Sharing the kinetic energy among the terms of the potential ln r + r⁴ in four dimensions

In the continuum in four dimensions, H = −∇² + V(r) (ħ = 1, mass ½), with V(r) = ln r + r⁴. Bound the lowest level E for ℓ = 0, ℓ = 2 and ℓ = 4 by splitting H into two one-term problems. Errors, in brackets, are relative to the kinetic energy.

Bounds are rounded outwards (lower ones down, upper ones up), and the scaled levels ε are rounded down. Errors come from the printed numbers.

Give each term a share x of T = −∇². The lowest level of a sum is at least the sum of the lowest levels, which by scaling are [ε − ½ ln(1/x)] for ln r and x^(2/3) ε for r⁴. Each ε is the level for coefficients of unit size. It depends on λ, where the centrifugal term is (λ² − ¼)/r². Validated node counts bound ε from below. The best shares make ⟨T⟩ equal in the pieces' own ground states. Next, λ²/r² can have its own shares y, so that a piece's kinetic part is proportional to x(−d²/dr² − 1/(4r²)) + yλ²/r², and its own λ is λ√(y/x). The best y make the pieces agree on ⟨1/r²⟩ too. Moments are uncertified, as is a piece's slack, which is its energy in the true state minus its lowest level. Errors are measured from the middle of the true level's interval.

For ℓ = 0, λ = 1, and the true level has 5.31892 < E < 5.31893, ⟨T⟩ ≈ 3.77 and ⟨1/r²⟩ ≈ 1.79. With ε = 1.38618 and 5.39422, equal shares give 1.040 + 3.398, or E ≥ 4.43 (24%), and ⟨T⟩ ≈ 1.00 and 4.53. Shares 0.133 and 0.867 give 0.3775 + 4.9047, or E ≥ 5.282 (0.98%), with ⟨T⟩ ≈ 3.76 and 3.77, and ⟨1/r²⟩ ≈ 2.18 and 1.74. With both kinds of share:
term | x | y | own λ | ε | level | ⟨1/r²⟩ | share of slack
ln r | 0.081 | 0.189 | 1.5275 | 1.65346 | 0.3968 | 1.80 | 92%
r⁴ | 0.919 | 0.811 | 0.93940 | 5.19427 | 4.9098 | 1.80 | 8%
This sums to E ≥ 5.306 (0.34%), so y removes 65% of the error. The radial function exp(−½(r/b)²) has ⟨H⟩ ≈ 2/b² + 0.211392 + ln b + 6b⁴. At b = 0.725 that is 3.8050 − 0.1102 + 1.6577, so E ≤ 5.353 (0.90%). The radial function exp(−½(r/b)^2.3) has ⟨H⟩ ≈ 2.567087/b² + 0.103971 + ln b + 3.53996b⁴. At b = 0.825 that is 3.77166 − 0.08840 + 1.63989, so E ≤ 5.3232 (0.11%).

For ℓ = 2, λ = 3, and the true level has 13.09824 < E < 13.09825, ⟨T⟩ ≈ 8.73 and ⟨1/r²⟩ ≈ 0.698. With ε = 2.15784 and 12.8431, equal shares give 1.811 + 8.091, or E ≥ 9.90 (37%), and ⟨T⟩ ≈ 1.00 and 10.8. Shares 0.0573 and 0.9427 give 0.7281 + 12.3477, or E ≥ 13.075 (0.27%), with ⟨T⟩ ≈ 8.73 and 8.73, and ⟨1/r²⟩ ≈ 0.783 and 0.694. With both kinds of share:
term | x | y | own λ | ε | level | ⟨1/r²⟩
ln r | 0.026 | 0.0694 | 4.9013 | 2.57129 | 0.74646 | 0.699
r⁴ | 0.974 | 0.9306 | 2.9324 | 12.5678 | 12.34900 | 0.699
This sums to E ≥ 13.0954 (0.033%), so y removes 88% of the error. The radial function r² exp(−½(r/b)^2.4) has ⟨H⟩ ≈ 6.02906/b² + 0.436057 + ln b + 8.63882b⁴. At b = 0.831 that is 8.73067 + 0.25093 + 4.11963, so E ≤ 13.1013 (0.035%).

For ℓ = 4, λ = 5, and the true level has 22.01187 < E < 22.01188, ⟨T⟩ ≈ 14.6 and ⟨1/r²⟩ ≈ 0.471. With ε = 2.58871 and 21.59, equal shares give 2.24 + 13.60, or E ≥ 15.8 (43%), and ⟨T⟩ ≈ 1.00 and 18.1. Shares 0.0343 and 0.9657 give 0.9024 + 21.0934, or E ≥ 21.995 (0.12%), with ⟨T⟩ ≈ 14.6 and 14.6, and ⟨1/r²⟩ ≈ 0.510 and 0.469. With both kinds of share:
term | x | y | own λ | ε | level | ⟨1/r²⟩
ln r | 0.014 | 0.0392 | 8.3666 | 3.05212 | 0.91777 | 0.470
r⁴ | 0.986 | 0.9608 | 4.9357 | 21.2921 | 21.09291 | 0.471
This sums to E ≥ 22.0106 (0.0087%), so y removes 92% of the error. The radial function r⁴ exp(−½(r/b)^2.4) has ⟨H⟩ ≈ 9.591981/b² + 0.627549 + ln b + 16.20979b⁴. At b = 0.812 that is 14.547764 + 0.419294 + 7.046955, so E ≤ 22.0141 (0.015%).